Two electrons in a cavity of radius 8, lowest ³S state: a two-sided bound from Temple's inequality, and the terms that raise the lower bound

Electrons 1 and 2 move around a fixed centre. Their distances from it are a and b, and from each other u, and ∇ acts on the coordinates of both. A hard wall confines them to a ≤ 8 and b ≤ 8. E is the lowest level with orbital angular momentum 0 whose spatial wave function is antisymmetric in 1 and 2. In atomic units
  H = −∇²/2 + V, with V = 1/u.
The task is to bound E from both sides, without a basis set. Proved bounds are rounded outwards at each step, starting from unrounded values. The window and the final percentages come from the printed energies, and a number after “at most” is rounded up.

Use Hylleraas's coordinates s = a + b, t = a − b and u. Let p = ab, and let c = (a² + b² − u²)/(2ab) be the cosine of the angle at the centre. So V = 1/u, and the configurations are |t| ≤ u ≤ s, with a ≤ 8 and b ≤ 8. The lowest state is unique and has no nodes beyond those that its symmetry forces, so it is χ times a function of s, t and u that is even in t, where χ = st. As ∇²χ = 0, ∇²(χf) = χΔf, where Δf = ∇²f + 2∇χ·∇f/χ. Then
  |∇s|² = 2, |∇t|² = 2, |∇u|² = 2, ∇s·∇t = 0, ∇s·∇u = s(1 − c)/u, ∇t·∇u = t(1 + c)/u, Δs = 4/s + 2s/p, Δt = 4/t − 2t/p, Δu = 8/u.

Let E₁ be the next level among states of this form, or the start of their continuum if there is none. On these states (H − E)(H − E₁) ≥ 0, as no level lies between. For a trial state with mean ⟨H⟩ < E₁ and variance σ² = ⟨H²⟩ − ⟨H⟩², that gives
  ⟨H⟩ − σ²/(E₁ − ⟨H⟩) ≤ E ≤ ⟨H⟩ (Temple's inequality).
E₁ may be replaced by a proved lower bound that is still above ⟨H⟩, but not by a variational estimate, which is too high. So first bound E₁ from below.

Leaving out the nonnegative term 1/u can only lower each level. What is left is K = −∇²/2. The particles move independently in the cavity, where an orbital has energy j²/128, where j is a zero of a spherical Bessel function. The two lowest states of this symmetry are 1s2s (j² > 9.86 and 39.47) and 1p2p (j² > 20.19 and 59.67). This proves E₁ ≥ 0.6239.

So use E₁ ≥ 0.6239. Now take ψ = χwP exp(−S), where w = 64 − 8s + 0.25s² − 0.25t² vanishes on the wall. For any function g,
  H(χg exp(−S)) = χ(Wg + ∇S·∇g − Δg/2) exp(−S), with W = V + ΔS/2 − |∇S|²/2.
The variance is the mean square of Hψ/ψ − ⟨H⟩, the deviation of the local energy. Each round shows how much of it lies in a few regions, but chooses its term by scanning a fixed list of 29 terms for P and 5 for S. A constant in a denominator is tried at two values, and the better is used. Terms are ranked by the lower bound that they give. The best term, one of the next four, the one with the lowest ⟨H⟩ and a few drawn at random are shortlisted and optimized more thoroughly, and the best of them is kept. A large variational calculation, which is no part of the proof, is done first to set the regions and the constants, to measure gains and to judge when to stop.
The tables below are only computed. Those of the shortlists use unrounded values, and leave out near-ties with the best. For each state that is kept, P is optimized again after S is rounded, and ⟨H⟩ and σ² are enclosed by quadrature with rigorous error bounds.

Start with S = 0 and P = 1.
Then ⟨H⟩ ≈ 0.59972 and σ² ≤ 0.0705. Temple's correction is at most 0.0705/0.0241 ≤ 2.93, which proves −2.34 ≤ E ≤ 0.5998.

Round 1. Of six regions, which may overlap, those with the most variance are:
  region | probability | share of σ² | mean deviation there
  u < 4.1 | 11% | 5% | 0.05
  max(a, b) > 7 | 14% | 84% | 0.39
  c > 0.7 | 15% | 17% | 0.10
With all the parameters optimized again for each shortlisted term:
  term | its coefficient | ⟨H⟩ | σ² | lower bound
  s² in P | −0.0048 | 0.5784 | 0.0170 | 0.205
  t²/(20 + s) in P | −0.30 | 0.5961 | 0.0483 | −1.14
  st⁴ in P | −0.000028 | 0.5935 | 0.0465 | −0.94
  u/(20 + s) in P | −1.1 | 0.6015 | 0.0581 | −1.98
  s² + t² in S | 0.0089 | 0.5764 | 0.0109 | 0.346
  u³/s in P | −0.0044 | 0.6005 | 0.0456 | −1.35
Keep s² + t² in S. Rounded, S = 0.009(s² + t²) and P = 1.
Then ⟨H⟩ ≈ 0.57650 and σ² ≤ 0.0110. Temple's correction is at most 0.0110/0.0473 ≤ 0.233, which proves 0.343 ≤ E ≤ 0.5766.

Round 2. Of six regions, which may overlap, those with the most variance are:
  region | probability | share of σ² | mean deviation there
  u < 4.1 | 16% | 43% | 0.13
  s < 6.1 | 13% | 38% | 0.12
  c > 0.7 | 15% | 34% | 0.10
With all the parameters optimized again for each shortlisted term:
  term | its coefficient | ⟨H⟩ | σ² | lower bound
  su in P | 0.082 | 0.56075 | 6.49×10⁻⁴ | 0.5505
  u in P | 0.56 | 0.56464 | 0.00460 | 0.4870
  st⁴ in P | −0.000012 | 0.57507 | 0.00971 | 0.376
  t⁴u in P | −0.000012 | 0.57535 | 0.00970 | 0.375
  su² in P | 0.0091 | 0.56464 | 0.00171 | 0.5357
  u³/s² in P | 0.023 | 0.57311 | 0.0110 | 0.356
Keep su in P. Rounded, S = 0.0177(s² + t²) and P = 1 + 0.08su.
Then ⟨H⟩ ≈ 0.56081 and σ² ≤ 6.54×10⁻⁴. Temple's correction is at most 6.54×10⁻⁴/0.0630 ≤ 0.0104, which proves 0.5504 ≤ E ≤ 0.5609.

Round 3. Of six regions, which may overlap, those with the most variance are:
  region | probability | share of σ² | mean deviation there
  u < 4.1 | 8% | 26% | −0.004
  max(a, b) > 7 | 7% | 41% | −0.006
  c > 0.7 | 7% | 28% | −0.008
With all the parameters optimized again for each shortlisted term:
  term | its coefficient | ⟨H⟩ | σ² | lower bound
  s³ in P | 0.00094 | 0.56057 | 5.12×10⁻⁴ | 0.5525
  1/(20 + s) in P | −15 | 0.56068 | 5.93×10⁻⁴ | 0.5513
Keep s³ in P. Rounded, S = 0.018(s² + t²) and P = 1 + 0.08su + 0.0008s³.
Then ⟨H⟩ ≈ 0.560506 and σ² ≤ 5.16×10⁻⁴. Temple's correction is at most 5.16×10⁻⁴/0.0633 ≤ 0.00816, which proves 0.55234 ≤ E ≤ 0.56051.

Round 4. Of six regions, which may overlap, those with the most variance are:
  region | probability | share of σ² | mean deviation there
  u < 4.1 | 8% | 12% | 0.002
  max(a, b) > 7 | 7% | 60% | −0.001
  c > 0.7 | 8% | 17% | 0.002
With all the parameters optimized again for each shortlisted term:
  term | its coefficient | ⟨H⟩ | σ² | lower bound
  1/(5 + s) in P | no gain (meaning under about 1% of what is left to gain)
  st²u in P | 0.00027 | 0.56070 | 4.56×10⁻⁴ | 0.5535
  t²u in P | 0.0019 | 0.56064 | 4.33×10⁻⁴ | 0.5538
  u/(5 + s) in P | no gain
  u³ in P | 0.0023 | 0.56046 | 4.04×10⁻⁴ | 0.5541
  su² in P | 0.0033 | 0.56046 | 4.19×10⁻⁴ | 0.5538
Keep u³ in P. Rounded, S = 0.019(s² + t²) and P = 1 + 0.07su + 0.0014s³ + 0.002u³.
Then ⟨H⟩ ≈ 0.560450 and σ² ≤ 4.10×10⁻⁴. Temple's correction is at most 4.10×10⁻⁴/0.0634 ≤ 0.00647, which proves 0.55398 ≤ E ≤ 0.56046.
In one more round, the best term closes less than a fifth of the gap from the last table's best bound to the large calculation's E, so stop here.

The window is 0.0065 wide. The large variational calculation gives E ≈ 0.56017 and E₁ ≤ 0.814 (computed). So 96% of the window lies below E, and a better bound on E₁ could cut Temple's correction by at most 75%.